Weighted clusters for the spin-1/2 ring-exchange model on the triangle-decorated PtS net, J = (1, 0.2, 0.4), K = 0.05

Spins 1/2 sit on the infinite PtS net with an extra site joined to both ends of every bond. Its 3D cell has twelve sites (A1, A2, B1, B2, C1 to C8), and B1(0,−1,0) is B1 shifted by (0,−1,0) cells. Each cell's 24 bonds form three symmetry classes:
class 1, J₁ = 1: A1–B1, A1–B1(0,−1,0), A1–B2(0,0,1), A1–B2(0,−1,1), A2–B1, A2–B1(−1,0,0), A2–B2, A2–B2(−1,0,0) (original bonds, making a connected net)
class 2, J₂ = 0.2: A1–C2(0,−1,1), A1–C4, A1–C6, A1–C7, A2–C1, A2–C3, A2–C5(−1,0,0), A2–C8 (making four-arm stars)
class 3, J₃ = 0.4: B1–C1, B1–C3(1,0,0), B1–C6(0,1,0), B1–C7, B2–C2, B2–C4(0,0,−1), B2–C5, B2–C8 (making four-arm stars)
H = Σ J Sᵢ·Sⱼ + K Σ R counts each bond once, with K = 0.05 and ħ = 1. Each cell has a term R on the rings A1–B1–A1(0,1,0)–B2(0,0,1) and A2–B1–A2(1,0,0)–B2. It is the cyclic permutation of the four spins plus its inverse. Bound the ground-state energy per site, e.

Bounds are rounded outwards (lower ones down, upper ones up). Gaps and percentages come from the printed numbers.

Let c₁, c₂, c₃ be the means of ⟨S·S⟩ over each class and r that of ⟨R⟩ over the rings. Then e = (2/3)c₁ + (2/15)c₂ + (4/15)c₃ + (1/120)r. One bond has S·S = −3/4, 1/4 at total spin 0, 1, with levels −0.75, 0.25 in class 1; −0.15, 0.05 in class 2; −0.3, 0.1 in class 3. R lies between −2 and 2. Term by term, e ≥ −(2/3) × 0.75 − (2/3) × 0.15 − (2/3) × 0.3 − (1/6) × 0.1 > −0.8167.

Any state bounds e from above. These repeat a unit along the given cell vectors, perhaps with commuting or disjoint gates on top, so that interval arithmetic can evaluate them on the infinite lattice.
optimized unit | repeated by | e ≤
twelve unentangled spins | (1,0,0) (0,1,0) (0,0,1) | −0.2 + 10⁻⁶
one 16-site and eight 1-site clusters | (1,1,0) (1,−1,0) (0,0,1) | −0.2302
one 16-site and eight 1-site clusters joined by two 4-site gates | (1,1,0) (1,−1,0) (0,0,1) | −0.2485

For Anderson's cluster bound, spread one cell's total couplings, 8 for c₁, 1.6 for c₂, 3.2 for c₃ and 0.1 for r, over the matching terms in a cluster, to make an operator W. Averaged over its symmetry copies, ⟨W⟩ = 12e in the ground state, so e ≥ λ/12 for its lowest eigenvalue λ. The weights can be tuned, and other terms added with weights that cancel over equivalent places, since neither changes that average. These are six of 50 clusters tried with tuned weights, each the best trade-off of bound and simplicity in its size range, except IV, picked as a weaker contrast:
I, a class-3 bond with four of its seven neighbours and one further site: B1, C1, A2, C3(1,0,0), A1, A1(0,1,0), B2(0,0,1)
II, a class-3 bond with six of its seven neighbours and one further site: B1, C1, A2, A2(1,0,0), C7, C6(0,1,0), A1, A1(0,1,0), B2(0,0,1)
III, B1 with its eight neighbours and two further sites: B1, A1, A2, A1(0,1,0), A2(1,0,0), B2, B2(0,0,1), C1, C7, C3(1,0,0), C6(0,1,0)
IV, A1 with its eight neighbours and two further sites: A1, B1, B1(0,−1,0), B2(0,0,1), B2(0,−1,1), A1(0,1,0), A1(0,−1,0), C4, C6, C7, C2(0,−1,1)
V, a class-1 square with eight of its 20 neighbours and one further site: A1, B1, A1(0,1,0), B2(0,0,1), C4, C2(0,0,1), C7, C6(0,1,0), C1, C3(1,0,0), A2, A2(1,0,0), B2
VI, a class-1 square with twelve of its 20 neighbours: A1, B1, A1(0,1,0), B2(0,0,1), C4, C7, C2(0,0,1), C6(0,1,0), C1, C3(1,0,0), C5(0,0,1), C8(0,0,1), A2, A2(1,0,0), A2(0,0,1), A2(1,0,1)

The table has certified lower bounds on e, with the number of free weights in brackets. The gap is from a row's best bound to the best trial state's energy, relative to 0.2506, that state's depth below the infinite-temperature energy 1/480.
cluster | sites | bonds by class | equal weights | tuned weights | added pair terms | added four-site terms | gap | seconds
I | 7 | 5+1+2 | −0.3839 | −0.3060 (3) | −0.3030 (5) | −0.3014 (15) | 21% | 0.1
II | 9 | 6+3+3 | −0.2967 | −0.2720 (5) | −0.2719 (11) | −0.2717 (82) | 9.3% | 0.5
III | 11 | 8+4+4 | −0.3081 | −0.2687 (1) | none free | none free | 8.1% | 0.2
IV | 11 | 8+4+4 | −0.3342 | −0.3275 (1) | none free | none free | 32% | 0.1
V | 13 | 8+6+6 | −0.2994 | −0.2682 (8) | −0.2681 (19) | not run | 7.8% | 5
VI | 16 | 8+8+8 | −0.2670 | −0.2657 (3) | −0.2651 (7) | not run | 6.6% | 9
On VI, tuned weights close 7.0% of the gap from −0.2670 and added pair terms 3.2%. The 9 sites of II beat the 11 of IV by 0.0558.

Number the sites of VI from 1 to 16. Each row's terms share its weight evenly.
for | terms | equal weight | mean in a ground state of that W | tuned weight
c₁ | 1–2, 1–4, 2–3, 3–4 | 4 | −0.328 | 4.5
c₁ | 2–13, 2–14, 4–15, 4–16 | 4 | −0.376 | 3.5
c₂ | 1–5, 1–6, 3–7, 3–8 | 0.8 | 0.235 | 0.6
c₂ | 9–13, 10–14, 11–16, 12–15 | 0.8 | 0.242 | 1
c₃ | 2–6, 2–8, 4–5, 4–7 | 1.6 | −0.244 | 1.5
c₃ | 2–9, 2–10, 4–11, 4–12 | 1.6 | −0.243 | 1.7
r | 1–2–3–4 | 0.1 | 0.106 | 0.1
Equal weights let c₁ be −0.376 on 2–13 but −0.328 on the equivalent 1–2. Tuning gives these two terms the weights 0.88 and 1.1, and both means become −0.350 in a mixture of the tuned W's lowest states. For total Sᶻ = 4, 5, 6, 7, 8, W's lowest levels are −3.1886, −3.1886, −3.1886, −0.4792, 3.4000, and no other sector goes below the least of them. With these rounded weights, interval Cholesky factorization proves W ≥ −3.1887, so e ≥ −0.2658. The table's −0.2657 comes from a separate certificate, with the weights tuned to seven decimals.

That optimum still tells apart operators that the lattice makes equivalent. Added terms equalize the set below, the best of up to four tried, using one of the four further free weights.
added terms | mean beforehand | weight
S·S on 1–9, 1–10, 1–11, 1–12, 3–9, 3–10, 3–11, 3–12 | 0.224 | −0.52
S·S on 5–15, 5–16, 6–13, 6–14, 7–15, 7–16, 8–13, 8–14 | 0.243 | 0.52
The seven earlier weights are now 4.58, 3.42, 0.55, 1.05, 1.63, 1.57, 0.1. With this rounding, W ≥ −3.1805, so e ≥ −0.2651, a gain of 0.0007.

So −0.2651 ≤ e ≤ −0.2485, which is 0.0485 to 0.0651 below the unentangled state's −0.2.
uncertified mean | optimum of cluster VI | best trial state | difference × coefficient in e
c₁ | −0.3484 | −0.3201 | 0.0189
c₂ | 0.2252 | 0.2192 | −0.0008
c₃ | −0.2424 | −0.2459 | −0.0009
r | 0.2216 | 0.1519 | −0.0006
The last column adds up to 0.0166, which is cluster VI's gap.

Retuning cluster V, without added terms, at other values of K gives these bounds, beside its uncertified means:
K | e ≥ | c₁ | c₂ | c₃ | r
−0.55 | −0.3503 | −0.29 | −0.15 | −0.08 | 1.25
−0.35 | −0.3109 | −0.32 | −0.10 | −0.08 | 1.09
−0.15 | −0.2806 | −0.36 | 0.18 | −0.20 | 0.57
0.25 | −0.2794 | −0.27 | −0.22 | −0.08 | −1.18
0.45 | −0.3216 | −0.26 | −0.23 | −0.08 | −1.33
0.85 | −0.4149 | −0.24 | −0.24 | −0.08 | −1.43
Used as a trial state at another K, the original ground state has energy e + ((1/6)r)(K − 0.05), which can't be below that row's bound. Since e ≤ −0.2485, K = 0.25 gives r ≥ (−0.2794 + 0.2485)/(1/30) ≥ −0.927 and K = −0.35 gives r ≤ (−0.3109 + 0.2485)/(−1/15) ≤ 0.936.